Moments of a positive wave function for a sextic potential on the line

(a) A particle on the line has H = −d²/dx² + V with V = x⁶/4 + x⁴ − x² (ħ²/2m = 1). E₀ is its lowest energy. Enclose E₀ by the method of Handy and Bessis, with no trial state.
(b) As in (a), with V = x⁶/4 + 2x⁴ − x².

Bounds are rounded outwards (lower ones down, upper ones up). Gaps and percentages come from the rounded numbers as printed.

(a) The ground state has no node, so work among even states. By symmetry all formulas are written for x > 0.

The lowest eigenfunction ψ is positive, so μₙ = (x²ⁿ e^(−x⁴/8 − x²/2), ψ) are moments of a positive measure; set μ₀ = 1. Moving H onto the test function gives Eμₙ = (H(x²ⁿ e^(−x⁴/8 − x²/2)), ψ), which fixes each next moment.

Eμ₀ = μ₀ − μ₁/2 gives μ₁ = 2 − 2E. Now μ₁ ≥ 0, that is E ≤ 1.

Eμ₁ = −2μ₀ + 5μ₁ + 3μ₂/2 gives μ₂ = (−4E² + 24E − 16)/3. By Cauchy–Schwarz, μ₀μ₂ − μ₁² ≥ 0, that is −4E² + 12E − 7 ≥ 0. Its real zeros are near 0.79289 and 2.21. It is negative for E ≤ 0.792, so E₀ > 0.792.

Eμ₂ = −12μ₁ + 9μ₂ + 7μ₃/2 gives μ₃ = (−8E³ + 120E² − 608E + 432)/21. By Cauchy–Schwarz, μ₁μ₃ − μ₂² ≥ 0, that is −4E⁴ + 36E³ − 35E² − 54E + 50 ≥ 0. Its real zeros are near −1.17, 0.824782, 1.69 and 7.65. It is negative on [0.8248, 1], so E₀ < 0.8248.

Eμ₃ = −30μ₂ + 13μ₃ + 11μ₄/2 gives μ₄ = (−16E⁴ + 448E³ − 6016E² + 26752E − 17952)/231. By Cauchy–Schwarz, μ₂μ₄ − μ₃² ≥ 0, that is −4E⁶ + 92E⁵ − 311E⁴ − 2012E³ + 7250E² − 3652E − 660 ≥ 0. Its real zeros are near −4.59, −0.140, 0.819136, 2.49, 7.35 and 17.1. It is negative on [0.792, 0.8191], so E₀ > 0.8191.

So 0.8191 ≤ E₀ ≤ 0.8248, a gap of 0.54% of the zero-point energy (1.05). Numerically (uncertified) E₀ ≈ 0.82033. On the same scale the lower bounds 0.7920 and 0.8191 miss it by 2.7% and 0.12%, and the upper bounds 1.0000 and 0.8248 by 17% and 0.43%.

(b) The lowest eigenfunction ψ is positive, so μₙ = (x²ⁿ e^(−x⁴/8 − x²), ψ) are moments of a positive measure; set μ₀ = 1. Moving H onto the test function gives Eμₙ = (H(x²ⁿ e^(−x⁴/8 − x²)), ψ), which fixes each next moment.

Eμ₀ = 2μ₀ − 7μ₁/2 gives μ₁ = (4 − 2E)/7. Now μ₁ ≥ 0, that is E ≤ 2.

Eμ₁ = −2μ₀ + 10μ₁ − 3μ₂/2 gives μ₂ = (4E² − 48E + 52)/21. By Cauchy–Schwarz, μ₀μ₂ − μ₁² ≥ 0, that is 4E² − 72E + 79 ≥ 0. Its real zeros are near 1.17376 and 16.8. It is negative on [1.174, 2], so E₀ < 1.174.

Eμ₂ = −12μ₁ + 18μ₂ + μ₃/2 gives μ₃ = (8E³ − 240E² + 1688E − 1584)/21. By Cauchy–Schwarz, μ₁μ₃ − μ₂² ≥ 0, that is −4E⁴ + 120E³ − 983E² + 2172E − 1357 ≥ 0. Its real zeros are near 1.108039, 1.88, 9.10 and 17.9. It is negative for E ≤ 1.108, so E₀ > 1.108.

Eμ₃ = −30μ₂ + 26μ₃ + 5μ₄/2 gives μ₄ = (16E⁴ − 896E³ + 16096E² − 93824E + 85488)/105. By Cauchy–Schwarz, μ₂μ₄ − μ₃² ≥ 0, that is −4E⁶ + 232E⁵ − 4919E⁴ + 46616E³ − 193216E² + 277432E − 126561 ≥ 0. Its real zeros are near 1.05057, 1.109224, 8.01, 9.11, 17.7 and 21.0. It is negative on [1.1093, 1.174], so E₀ < 1.1093.

Eμ₄ = −56μ₃ + 34μ₄ + 9μ₅/2 gives μ₅ = (32E⁵ − 2880E⁴ + 97600E³ − 1416576E² + 7496288E − 6700224)/945. It must be positive. Its real zeros are near 1.109052, 9.10 and 20.7. It is negative on [1.108, 1.109], so E₀ > 1.109.

So 1.10900 ≤ E₀ ≤ 1.10930, a gap of 0.024% of the zero-point energy (1.23). Numerically (uncertified) E₀ ≈ 1.109138. On the same scale the lower bounds 1.10800 and 1.10900 miss it by 0.093% and 0.011%, and the upper bounds 2.00000, 1.17400 and 1.10930 by 72%, 5.3% and 0.013%.